Error bounds on the dipole moment μ_z of 4-nitroaniline

4-Nitroaniline, C₆H₆N₂O₂, has the SMILES Nc1ccc([N+](=O)[O-])cc1, whose order numbers its heavy atoms. It is held planar, with these (y, z) in Å and their images under y → −y: N1 (0, −2.80), C2 (0, −1.43), C3 (1.22, −0.71), C4 (1.22, 0.67), C5 (0, 1.36), N6 (0, 2.82), O7 (1.09, 3.40), H on N1 (−0.86, −3.32). The other hydrogens lie on the outer bisectors, with C–H = 1.09 Å. Ĥ is the Coulomb Hamiltonian of 8 of its 12 valence π electrons (64 electrons in all are frozen) in 8 orbitals: π₃² π₄² π₅² π₆² of Hartree–Fock (RHF) in 6-31G, and the 4 virtual π combinations closest to the STO-3G space. Its rounded integrals define a finite-basis problem, not the continuum one. Energies are in mEh, with totals counted from E(RHF) = −488.991 Eh. The Fock levels are π₃ −479 (39% on N1), π₄ −431 (50% each on O7 and O8), π₅ −374 (26% each on C10 and C3), π₆ −322 (27% on C5), π₇ 101 (31% on N6), π₈ 207 (27% each on C4 and C9), π₉ 235 (30% on C2) and π₁₀ 431 (18% on C2). Percentages are uncertified weights of orbitals on atoms and, below, of vectors in excitations i → a of the RHF determinant (only the largest are listed).

ψ is the lowest of 900 ¹A₁ states (in C₂v), and A is the dipole moment μ_z, Σqz over all charges q, about the centre of nuclear charge (in D). Operators are projected on these states. Atomic orbitals are the valence STO-3G functions, projected on all valence π orbitals, inactive ones included, and Löwdin-orthogonalized. Enclose ⟨A⟩ in ψ from the means E, a and standard deviations σ, Δ of Ĥ, A in trial states φ: the normalized Møller–Plesset wavefunctions through a given order. A sharp floor under the second level may be used. Bounds are rounded outwards. Widths are taken from the printed bounds; other table entries, intermediate steps and diagnostics use unrounded values.

As an exception, ratios quoted in the text come from the printed numbers. Bounds on sin θ and the margin after ± are rounded up, and the worst-case cos θ down.

The one-electron matrix of A has the rounded eigenvalues −13.2, −11.9, −3.1, −0.1, 1.2, 6.6, 8.2, 14, and the frozen electrons add −11.0. Filling the unrounded ones from either end with 4 pairs gives A₋ = −68 ≤ A ≤ A₊ = 49. Shell by shell, RHF gives −11.013 (frozen electrons) + 2×5.699 (π₃) − 2×13.088 (π₄) + 2×3.355 (π₅) + 2×5.435 (π₆) ≈ −8.21. The determinant's Δ² = 2×4.51² (π₆ → π₇) + 2×3.33² (π₅ → π₈) + 2×2.15² (π₆ → π₉) + 2×0.664² (π₃ → π₉) + … ≈ 8.59², and its σ² = 244² is 23% π₄² → π₇², 11% π₅² → π₈² and 11% π₄² → π₇ π₉. The second ¹A₁ level (81% π₆ → π₇), rounded down, is β = 177. A verified Cholesky factorization of Ĥ − β plus a rank-one term proves that only ψ lies below it (this step needs the whole matrix, and is not timed below).

Write ψ = φ cos θ + χ sin θ, with χ ⊥ φ. Any admixture of levels above β adds to the spread of φ's energy, so (Temple, Eckart) tan θ ≤ σ/(β − E), which for order 1 is 102.1/(177 + 64.2): at worst, sin θ = 0.390 and cos θ = 0.9208. If B ⪰ 0 has mean b in φ, Cauchy–Schwarz gives ⟨B⟩ ≥ ⟨ψ|B|φ⟩²/b ≥ (b cos θ − Δ sin θ)²/b for a positive bracket (Weinhold). Here a = −8.2 and Δ = 7.928. For B = A + 68 the bracket is 59.8×0.9208 − 7.928×0.390 = 52.0, so ⟨A⟩ ≥ −68 + 52.0²/59.8 ≈ −23. For B = 49 − A the bracket is 57.2×0.9208 − 7.928×0.390 = 49.6, so ⟨A⟩ ≤ 49 − 49.6²/57.2 < 7. Without Δ, the bound a ± (A₊ − A₋) sin θ = −8.2 ± 45.6 is 3.0 times as wide.

The same steps for each trial state, with the milliseconds taken to find it, give:
φ | dimension | ms | E | σ | a | Δ | sin θ ≤ | lower | upper
RHF | 1 | <0.1 | 0.0 | 244 | −8.2 | 8.59 | 0.810 | −55 | 37
order 1 | 81 | 0.6 | −64.2 | 102 | −8.2 | 7.93 | 0.390 | −23 | 7
order 2 | 611 | 0.9 | −75.7 | 54.1 | −7.9 | 7.71 | 0.210 | −14 | −2
order 3 | 891 | 1 | −78.9 | 31.2 | −7.6 | 7.55 | 0.121 | −10.4 | −5.0
order 4 | 900 | 2 | −79.9 | 18.3 | −7.5 | 7.44 | 0.0713 | −8.9 | −6.1
order 6 | 900 | 2 | −80.3 | 5.94 | −7.30 | 7.34 | 0.0231 | −7.68 | −6.93
order 8 | 900 | 3 | −80.4 | 1.63 | −7.26 | 7.32 | 0.00633 | −7.36 | −7.16

The RHF value, −8.212, is first excluded by order 6, and order 8 proves that correlation in this space raises ⟨A⟩ by 0.85 to 1.06 D. ⟨A⟩ is negative, as order 2 is the first to prove. The width at order 8 is 21% of 0.949, the distance from RHF's −8.212 to the uncertified true −7.263.

Diagonalization (uncertified) gives E₀ = −80.38 and ⟨A⟩ = −7.263, and locates the slack. For some of the trial states, the table compares the bound on sin θ that an exact E₀ would allow with the true value, and then shows what the error χ is made of and how much it changes ⟨A⟩:
φ | E − E₀ | Eckart's √((E − E₀)/(β − E₀)) | true sin θ | χ | cosine of χ and (A − a)φ | linear term, sin 2θ ⟨χ, Aφ⟩ | ⟨A⟩ − a
order 1 | 16 | 0.26 | 0.18 | 60% doubles | 0.32 | 0.87 | 0.90
order 2 | 4.7 | 0.14 | 0.099 | 43% doubles | 0.42 | 0.65 | 0.64
order 3 | 1.5 | 0.076 | 0.055 | 36% doubles | 0.47 | 0.39 | 0.39
order 4 | 0.46 | 0.043 | 0.030 | 33% doubles | 0.47 | 0.21 | 0.21
order 6 | 0.040 | 0.013 | 0.0077 | 32% quadruples | 0.36 | 0.041 | 0.040

At order 2, the bound on sin θ is 2.1 times the truth: it allows for an error only 257 above E₀, while the root-mean-square excitation is 547.

With order 8's sin θ ≤ 0.00633, other observables are bounded too:
observable | range | RHF | a | Δ | lower | upper
N6–O7 π bond order, ½(u†v + v†u) summed over spin, for their atomic p_x orbitals u and v, averaged over its C₂v images | [−0.041, 0.702] | 0.667 | 0.6443 | 0.166 | 0.6422 | 0.6465
quadrupole moment Θ_xx, ½Σq(3x² − r²) over all charges q, about the centre of nuclear charge (in ea₀²) | [−52.5, 25.8] | −3.4 | −4.12 | 6.59 | −4.21 | −4.03